Weighted cluster bounds for the extended Hubbard model on a chain with four-rings and four sites per cell at n = 1

Spin-½ electrons move on an infinite one-dimensional lattice with sites A, B, C and D in each cell. Each cell's bonds, with the far end's cell offset in brackets, are of three types:
  α: A–D
  β: B–D, C–D
  γ: A–D(1), D–A(1)
Coordination numbers are 3 for A, 1 for B and C, and 5 for D.

  H = Σ_bonds [−t T_ij + V q_i q_j] + Σ_sites (U/2) q_i²,

with T_ij = Σ_σ (c†_iσ c_jσ + h.c.) and q_i = n_i − 1. Here t = 1, V = −0.5 and U = 6. There is n = 1 electron per site, and e is the ground-state energy per site. How well do clusters of 2 to 8 sites bound e from below?

Bounds are rounded outwards (lower ones down, upper ones up), and levels are rounded down unless marked “about”. Unless stated otherwise, gaps and percentages come from the printed numbers.

Single bonds. Sharing each site's terms equally among its bonds writes H as a sum of two-site operators h.
  α, 1 per cell (1 = A, 2 = D): h = −T_12 − 0.5 q_1 q_2 + q_1² + 0.6 q_2². With N = 0 to 4 electrons the lowest levels are 1.1, 0.8 − 0.2√26 ≥ −0.2199, 1.05 − 0.05√2041 ≥ −1.2089, 0.8 − 0.2√26 ≥ −0.2199 and 1.1.
  β, 2 per cell (1 = B, 2 = D): h = −T_12 − 0.5 q_1 q_2 + 3 q_1² + 0.6 q_2². The levels are 3.1, 1.8 − 0.2√61 ≥ 0.2379, −0.8141, 1.8 − 0.2√61 ≥ 0.2379 and 3.1.
  γ, 2 per cell (1 = A, 2 = D): the same h as α.
The minima add, so e ≥ [−1.2089 + 2 × (−0.8141) + 2 × (−1.2089)]/4 ≥ −1.3138.

Upper bounds come from trial states. Uncorrelated sites, filled at random so as to minimize just the on-site terms, have energy 0. A Hartree–Fock state (local spins up to 0.48, a net spin of 0.25 per site) gives e ≤ −0.3584. Matrix-product states of bond dimension 16, 40 and 100 give e ≤ −0.4043, −0.4069 and −0.4073, the last with Sᶻ = 1 per cell. A gap is the distance from a lower bound to −0.4073, relative to the energy 0.4073 gained over the uncorrelated sites.

Anderson's clusters. Averaging a ground state over the lattice's symmetries keeps its energy and gives equivalent terms equal means. The equivalent sites are B ~ C. So if a cluster operator h has the same total coefficient, for each type of term, as one cell of H, then 4e = ⟨h⟩, which is at least the lowest level λ of h over all sectors of particle number and Sᶻ. Particle–hole symmetry makes a chemical potential unnecessary. A cluster's means refer to the lowest state of h, or to a mixture if there are several. Several clusters (I, II, …) may share h, and then their λ add. In equal sharing, each of them counts once for every symmetric copy that it has per cell. The table gives the lower bound on e when each total is shared equally, and when the shares are optimized. Sites are named by position, so B1 is site B of cell 1.
row | sites | shape | bonds | largest sector | equal weights | optimized | gap | seconds
(a) | A0 B0 D0; A0 D0 A1 | path; path | 1α 1β; 1α 1γ | 9 | −1.0906 | −0.9650 | 137% | 0.1
(b) | A0 B0 D0; A0 B1 D1 | path; path | 1α 1β; 1β 1γ | 9 | −0.9482 | −0.9482 | 133% | <0.1
(c) | A0 B0 D0 A1 | star | 1α 1β 1γ | 36 | −0.7361 | −0.6977 | 71% | <0.1
(d) | A0 B0 D0 D1 | path | 1α 1β 1γ | 36 | −0.9716 | −0.9632 | 136% | <0.1
(e) | A0 B0 D0 A1 D1 | 4-ring, one dangling site | 2α 1β 2γ | 100 | −0.7327 | −0.6477 | 59% | 0.1
(f) | D0 A1 B1 D1 D2 | tree | 1α 1β 2γ | 100 | −0.7696 | −0.7652 | 88% | <0.1
(g) | A0 B0 C0 D0 A1 D1 | 4-ring, two dangling sites | 2α 2β 2γ | 400 | −0.6314 | −0.5774 | 42% | 0.3
(h) | A0 A1 B1 C1 D1 A2 | star | 1α 2β 2γ | 400 | −0.5254 | −0.5254 | 29% | 0.1
(i) | A0 D0 A1 B1 D1 A2 D2 | two 4-rings, one dangling site | 3α 1β 4γ | 1225 | −0.6714 | −0.5378 | 32% | 1
(j) | A0 D0 A1 B1 C1 D1 A2 | 4-ring, three dangling sites | 2α 2β 3γ | 1225 | −0.5543 | −0.4779 | 17% | 0.9
(k) | A0 D0 A1 B1 C1 D1 A2 D2 | two 4-rings, two dangling sites | 3α 2β 4γ | 4900 | −0.5592 | −0.4553 | 12% | 4
With equal weights (d), (f), (i), (j) and (k) each lose to some smaller cluster. Optimized, (j) with 7 sites beats every equal-weight row. At equal size, optimized (h) beats (g) and (j) beats (i) despite having fewer bonds.

Number the sites as listed, from 1. Row (a) has bonds α 13, β 23 in I and α 12, γ 23 in II. Its optimized weights round to
  h on I = −0.41 T_13 − 2 T_23 + 0.03 q_1² + 6 q_2² + 0.19 q_3² − 0.66 q_1 q_3 − q_2 q_3.
  h on II = −0.59 T_12 − 2 T_23 − 0.02 q_1² + 2.99 q_3² + 2.81 q_2² + 0.16 q_1 q_2 − q_2 q_3.
With 0, 1, 2, … electrons the lowest levels are about 4.56, −1.01, −1.875, −1.874, −1.875, −1.01, 4.56 on I; 4.94, 0.91, −1.987, −1.985, −1.987, 0.91, 4.94 on II. The proved minima give e ≥ [−1.8746 − 1.9867]/4 ≥ −0.9654. A separate certificate, not shown, has less rounded coefficients, and its own minima over all particle numbers give −0.9650.

Row (e) has bonds α 13 45, β 23, γ 15 34. Its optimized weights round to
  h = −0.64 T_13 − 0.36 T_45 − 2 T_23 − 0.22 T_15 − 1.78 T_34 + 0.34 q_1² + 2.66 q_4² + 6 q_2² + 3.11 q_3² − 0.11 q_5² − 0.27 q_1 q_3 − 0.23 q_4 q_5 − q_2 q_3 − 0.42 q_1 q_5 − 0.58 q_3 q_4.
The levels are about 9.50, 3.48, −0.67, −2.592, −2.589, −2.591, −2.589, −2.592, −0.67, 3.48, 9.50. The proved minimum gives e ≥ −2.5918/4 ≥ −0.6480. A separate certificate with less rounded coefficients gives −0.6477.

Row (g) has bonds α 14 56, β 24 34, γ 16 45. Its optimized weights round to
  h = −0.57 T_14 − 0.43 T_56 − 2(T_24 + T_34)/2 − 0.33 T_16 − 1.67 T_45 + 0.51 q_1² + 2.49 q_5² + 6(q_2² + q_3²)/2 + 3.14 q_4² − 0.14 q_6² − 0.04 q_1 q_4 − 0.46 q_5 q_6 − (q_2 q_4 + q_3 q_4)/2 − 0.62 q_1 q_6 − 0.38 q_4 q_5.
The levels are about 9.50, 5.35, 1.86, −0.62, −2.321, −2.313, −2.309, −2.313, −2.321, −0.62, 1.86, 5.35, 9.50. The proved minimum gives e ≥ −2.3207/4 ≥ −0.5802. A separate certificate with less rounded coefficients gives −0.5774.

Row (k) has bonds α 12 36 78, β 46 56, γ 16 23 38 67. In its certificate, h is the sum over rows of the coefficient times the average of the operators.
operators | equal share | mean at equal shares (uncertified) | optimized coefficient, rounded
T_ij on α bonds, total −1:
  T_12, T_78 | 2/3 | 0.69 | −0.21
  T_36 | 1/3 | 0.23 | −0.79
T_ij on γ bonds, total −2:
  T_16, T_67 | 1/2 | 0.56 | −1.64
  T_23, T_38 | 1/2 | 0.96 | −0.36
q_i² on A, total 3:
  q_1², q_7² | 2/3 | 0.10 | 1.25
  q_3² | 1/3 | 0.18 | 1.75
q_i² on D, total 3:
  q_2², q_8² | 2/3 | 0.14 | −0.06
  q_6² | 1/3 | 0.24 | 3.06
q_i q_j on α bonds, total −0.5:
  q_1 q_2, q_7 q_8 | 2/3 | −0.04 | −0.16
  q_3 q_6 | 1/3 | −0.01 | −0.34
q_i q_j on γ bonds, total −1:
  q_1 q_6, q_6 q_7 | 1/2 | −0.04 | −1.82
  q_2 q_3, q_3 q_8 | 1/2 | −0.08 | 0.82
The terms that leave no choice add −2(T_46 + T_56)/2 + 6(q_4² + q_5²)/2 − (q_4 q_6 + q_5 q_6)/2.
The levels are about 9.50, 6.19, 3.19, 0.88, −0.73, −1.34, −1.76, −1.822, −1.821, −1.822, −1.76, −1.34, −0.73, 0.88, 3.19, 6.19, 9.50. The proved minimum gives e ≥ −1.8220/4 = −0.4555. A separate certificate with less rounded coefficients gives −0.4553. Equal weights let ⟨T_12⟩ exceed ⟨T_36⟩ by 0.46, and the optimum brings both to about 0.51.

Reweighting (k) gains 0.1039, or 68% of its gap at equal weights. By the unrounded bounds of separate runs, reweighting only T_ij gives 24% of that gain, only q_i² gives 19% and only q_i q_j gives 12%. Reweighting all but T_ij gives 53%, all but q_i² gives 27% and all but q_i q_j gives 98%.

The gap 0.0480 of (k) splits among the terms of H by the difference of their uncertified means:
term | coefficient per site | mean in the bound | in the best trial state | part of the gap
T_ij on α bonds | −0.25 | 0.50830 | 0.50639 | 0.0005
T_ij on β bonds | −0.5 | 0.62039 | 0.65926 | −0.019
T_ij on γ bonds | −0.5 | 0.75773 | 0.55335 | 0.102
q_i² on A | 0.75 | 0.13089 | 0.11516 | −0.012
q_i² on B and C | 1.5 | 0.05352 | 0.05254 | −0.001
q_i² on D | 0.75 | 0.21053 | 0.18576 | −0.019
q_i q_j on α bonds | −0.125 | −0.02462 | −0.02622 | 0.0002
q_i q_j on β bonds | −0.25 | −0.03649 | −0.04094 | 0.001
q_i q_j on γ bonds | −0.25 | −0.04916 | −0.03023 | −0.005

Result: −0.4553 ≤ e ≤ −0.4073, a gap of 12%. The lower bound comes from the separate certificate for row (k). The best mean-field energy found, −0.3584, is too high by 0.0489 to 0.0969.